Spectral gap of a quantum graph with 13 vertices and 19 wires

The wires are AB, AC, BF, BK, DF, DG, DJ, FH, GI, JM of length 1; AE, CE, EF of length 2; CD, EG, EH, GH, IJ, IL of length 4. The Hamiltonian is −d²/dx², with ψ continuous and outgoing slopes that add up to zero at each vertex, so λ₁ = 0. Bound the gap λ₂. Does an extra wire raise it or lower it?

Bounds are rounded outwards (lower ones down, upper ones up). Percentages and ratios come from the printed bounds.

Cutting BK, IL or JM disconnects the graph, so rearrangement compares it only with an interval of the same length 40 (Nicaise): λ₂ ≥ π²/1600 ≥ 0.00616.

From above, take ψ linear on each wire, with A = −3, B = −3, C = −3, D = 0, E = −3, F = −2, G = 1, H = −2, I = 4, J = 1, K = −3, L = 11, M = 1.

wire | ℓ | ∫ψ′² | ∫ψ | ∫ψ²
AB | 1 | 0 | −3 | 9
AC | 1 | 0 | −3 | 9
AE | 2 | 0 | −6 | 18
BF | 1 | 1 | −5/2 | 19/3
BK | 1 | 0 | −3 | 9
CD | 4 | 9/4 | −6 | 12
CE | 2 | 0 | −6 | 18
DF | 1 | 4 | −1 | 4/3
DG | 1 | 1 | 1/2 | 1/3
DJ | 1 | 1 | 1/2 | 1/3
EF | 2 | 1/2 | −5 | 38/3
EG | 4 | 4 | −4 | 28/3
EH | 4 | 1/4 | −10 | 76/3
FH | 1 | 0 | −2 | 4
GH | 4 | 9/4 | −2 | 4
GI | 1 | 9 | 5/2 | 7
IJ | 4 | 9/4 | 10 | 28
IL | 4 | 49/4 | 30 | 724/3
JM | 1 | 0 | 1 | 1
all | 40 | 159/4 | −9 | 416

With its mean removed, λ₂ ≤ (159/4)/(416 − (−9)²/40) = 1590/16559 ≤ 0.09603.

On all such functions, ∫ψ′² − 0.093∫ψ² has the diagonal (2.376, 2.907, 1.533, 3.033, 1.566, 3.345, 2.19, 1.221, 1.221, 2.064, 0.969, 0.126, 0.969) and the off-diagonals −1.0155 for ℓ = 1, −0.531 for ℓ = 2 and −0.312 for ℓ = 4. Of its pivots 2.38, 2.47, 1.02, 2.94, 0.784, 1.58, 1.23, −1.14, 1.18, 2.15, 0.732, 0.012, 0.198, one is negative, so these functions' gap exceeds 0.093. The rest of a general ψ vanishes at the vertices, adds its energy without a cross term, and costs at least π²/16. By Cauchy–Schwarz, 1/λ₂ ≤ 1/0.093 + 16/π², so λ₂ ≥ 0.08081. Dividing the wires into equal elements, the same two arguments give:

length | nodes | lower | upper | width/upper | time
1 | 34 | 0.08592 | 0.08669 | 0.89% | 2 ms
1/2 | 74 | 0.08603 | 0.08622 | 0.22% | 6 ms
1/4 | 154 | 0.086055 | 0.086103 | 0.056% | 20 ms
1/8 | 314 | 0.086062 | 0.086074 | 0.014% | 90 ms

On a wire of length ℓ, a solution of energy k² is fixed by its end values, which allows an exact count. The number of levels below k² is Σ⌊kℓ/π⌋ plus the number of negative Gaussian pivots of the vertex matrix with diagonal Σ cot kℓ and off-diagonals −1/sin kℓ.

Here every kℓ is below π, so only the pivots count.

k | pivots, A to M | count
0.29336 | 8.13, 8.46, 3.51, 10.0, 2.72, 5.52, 4.23, −3.74, 4.05, 7.36, 2.48, 0.020, 0.0039 | 1
0.29337 | 8.12, 8.46, 3.51, 10.0, 2.72, 5.52, 4.23, −3.74, 4.05, 7.36, 2.48, 0.020, −0.0018 | 2

The count alone gives 0.0860600 ≤ λ₂ ≤ 0.0860660, and its lower bound is 14 times the first one. The elements' best lower bound is sharper, so in all 0.086062 ≤ λ₂ ≤ 0.0860660.

An extra wire adds both a connection and some length. The same count is repeated for four of the 78 pairs of vertices, starting where the trial ψ differs most.

added | ℓ | trial ψ at its vertices | new λ₂ ≥ | new λ₂ ≤ | change of midpoint
AL | 1 | −3, 11 | 0.16620 | 0.16621 | +93%
AL | 3 | −3, 11 | 0.14543 | 0.14544 | +69%
AL | 8 | −3, 11 | 0.070931 | 0.070932 | −18%
BG | 1 | −3, 1 | 0.097467 | 0.097468 | +13%
BG | 3 | −3, 1 | 0.092108 | 0.092109 | +7.0%
BG | 8 | −3, 1 | 0.086579 | 0.086581 | +0.60%
GI | 1 | 1, 4 | 0.094983 | 0.094984 | +10%
GI | 3 | 1, 4 | 0.086381 | 0.086383 | +0.37%
GI | 8 | 1, 4 | 0.072366 | 0.072367 | −16%
AE | 1 | −3, −3 | 0.084742 | 0.084744 | −1.5%
AE | 3 | −3, −3 | 0.081856 | 0.081858 | −4.9%
AE | 8 | −3, −3 | 0.071239 | 0.071240 | −17%

Among these, the largest rise is 93%, for AL of length 1, and the largest fall is 18%, for AL of length 8.